Diffusion coefficient of an exclusion process whose hops depend on four neighbours

Each site of an infinite chain is empty (0) or holds a particle (1). Strings of adjacent sites change at these rates:
001000 ⇌ 000100: 2 both ways
001001 ⇌ 000101: 1 both ways
001010 ⇌ 000110: 1 both ways
001011 ⇌ 000111: 1 both ways
011000 ⇌ 010100: 1 both ways
011001 ⇌ 010101: 1 both ways
011010 ⇌ 010110: 1 both ways
011011 ⇌ 010111: 2 both ways
101000 ⇌ 100100: 1 both ways
101001 ⇌ 100101: 1 both ways
101010 ⇌ 100110: 1 both ways
101011 ⇌ 100111: 2 both ways
111000 ⇌ 110100: 1 both ways
111001 ⇌ 110101: 2 both ways
111010 ⇌ 110110: 2 both ways
111011 ⇌ 110111: 1 both ways
In equilibrium the sites are independent, and 0, 1 have probabilities 1/3, 2/3. Particles are conserved, so there is no gap: if nothing else is conserved, hydrodynamics predicts that a wave of small wave number k relaxes at the rate Dk². Bound the Green–Kubo coefficient D.

Bounds are rounded outwards (lower ones down, upper ones up). Percentages come from the printed bounds, and the one after “at least” is rounded down.

The density is 2/3, and the particle number's variance per site is χ = 2/9. By the Varadhan–Spohn formula, Dχ is the infimum of ΣPc(d + δG)². The sum is over the forward moves, of probability P, rate c and particle displacement d, and δG is the change in any weighted count G of local patterns. G = 0 gives Dχ ≤ (2/729)(2) + (4/729) + (4/729) + (8/729) + (4/729) + (8/729) + (8/729) + (16/729)(2) + (4/729) + (8/729) + (8/729) + (16/729)(2) + (8/729) + (16/729)(2) + (16/729)(2) + (32/729) = 76/243, so D ≤ 38/27.

Upper bounds. Let N count a pattern, with * for any site. Scaling one count optimally removes b²/A, where b = ΣPc·d·δG and A = ΣPc·δG². For G = N(1*111) − N(111*1), the flux Pc, in units of 1/59049, splits by (d, δG) as (1, −1): 3712, (1, 0): 12068, (1, 1): 2528, (1, 2): 160. The distinct gains from a pattern of up to 5 sites that contains no 0, alone or less its mirror image:
G | b | A | D ≤
N(1**11) | −8/2187 | 1768/6561 | 1.408
N(1*111) | −16/2187 | 0.1358 | 1.406
N(1**11) − N(11**1) | −16/2187 | 0.1162 | 1.406
N(1*111) − N(111*1) | −32/2187 | 0.1165 | 1.400
Together, N(1*111) − N(111*1), N(1*11) − N(11*1) and N(1**11) − N(11**1) have A = [[6880,4320,3456], [4320,8208,−1872], [3456,−1872,6864]]/59049 and b = (−32/2187, 0, −16/2187). The weights −A⁻¹b = (0.367, −0.236, −0.186) remove b·A⁻¹b, and give D ≤ 1.390.

Lower bounds. Take other reversible rates a, of either sign, on the same moves, such that forward minus backward rates in a window equal h(window less its last site) − h(window less its first). Then ΣPa·δG = 0 for every G, and Cauchy–Schwarz gives Dχ ≥ (ΣPad)²/Σ(Pa²/c).
With each rule padded to 6 sites, take a = 4 for 001000→000100, 6 for 001001→000101, 7 for 001010→000110, 7 for 001011→000111, 7 for 011000→010100, 9 for 011001→010101, 8 for 011010→010110, 8 for 011011→010111, 6 for 101000→100100, 8 for 101001→100101, 9 for 101010→100110, 9 for 101011→100111, 7 for 111000→110100, 9 for 111001→110101, 8 for 111010→110110, 8 for 111011→110111. Then h = 4[**1**] + 2[**1*1] + 3[**11*] − 2[**111] − 2[*1**1] − [*1*1*] + 2[*1*11] + 3[*11**] − 2[*111*] − 2[1**1*] + 2[1*1**] + 2[11*1*] − 2[111**], where brackets test a pattern. So Dχ ≥ (16/9)²/(8168/729), and D ≥ 1.269.

Optimizing over all patterns, or all such rates, within a window:
sites | independent choices of a | D ≥ | D ≤ | seconds
2 | – | – | 1.408 | <0.01
3 | – | – | 1.408 | <0.01
4 | – | – | 1.408 | <0.01
5 | – | – | 1.390 | 0.01
6 | 4 | 1.269 | 1.353 | 0.05
7 | – | – | 1.350 | 0.3
8 | 10 | 1.295 | 1.350 | 0.8
10 | 32 | 1.317 | – | 1

So 1.317 ≤ D ≤ 1.350, a width of 2.4% of the upper bound. The uncorrelated estimate G = 0 is too high by at least 4.2%. With the same rates at other densities (a on 8 sites, G on 7):
density | bound from G = 0 | D ≥ | D ≤
2/11 | 1.468 | 1.431 | 1.448
2/5 | 1.284 | 1.199 | 1.238
6/7 | 1.361 | 1.297 | 1.329
18/19 | 1.180 | 1.164 | 1.172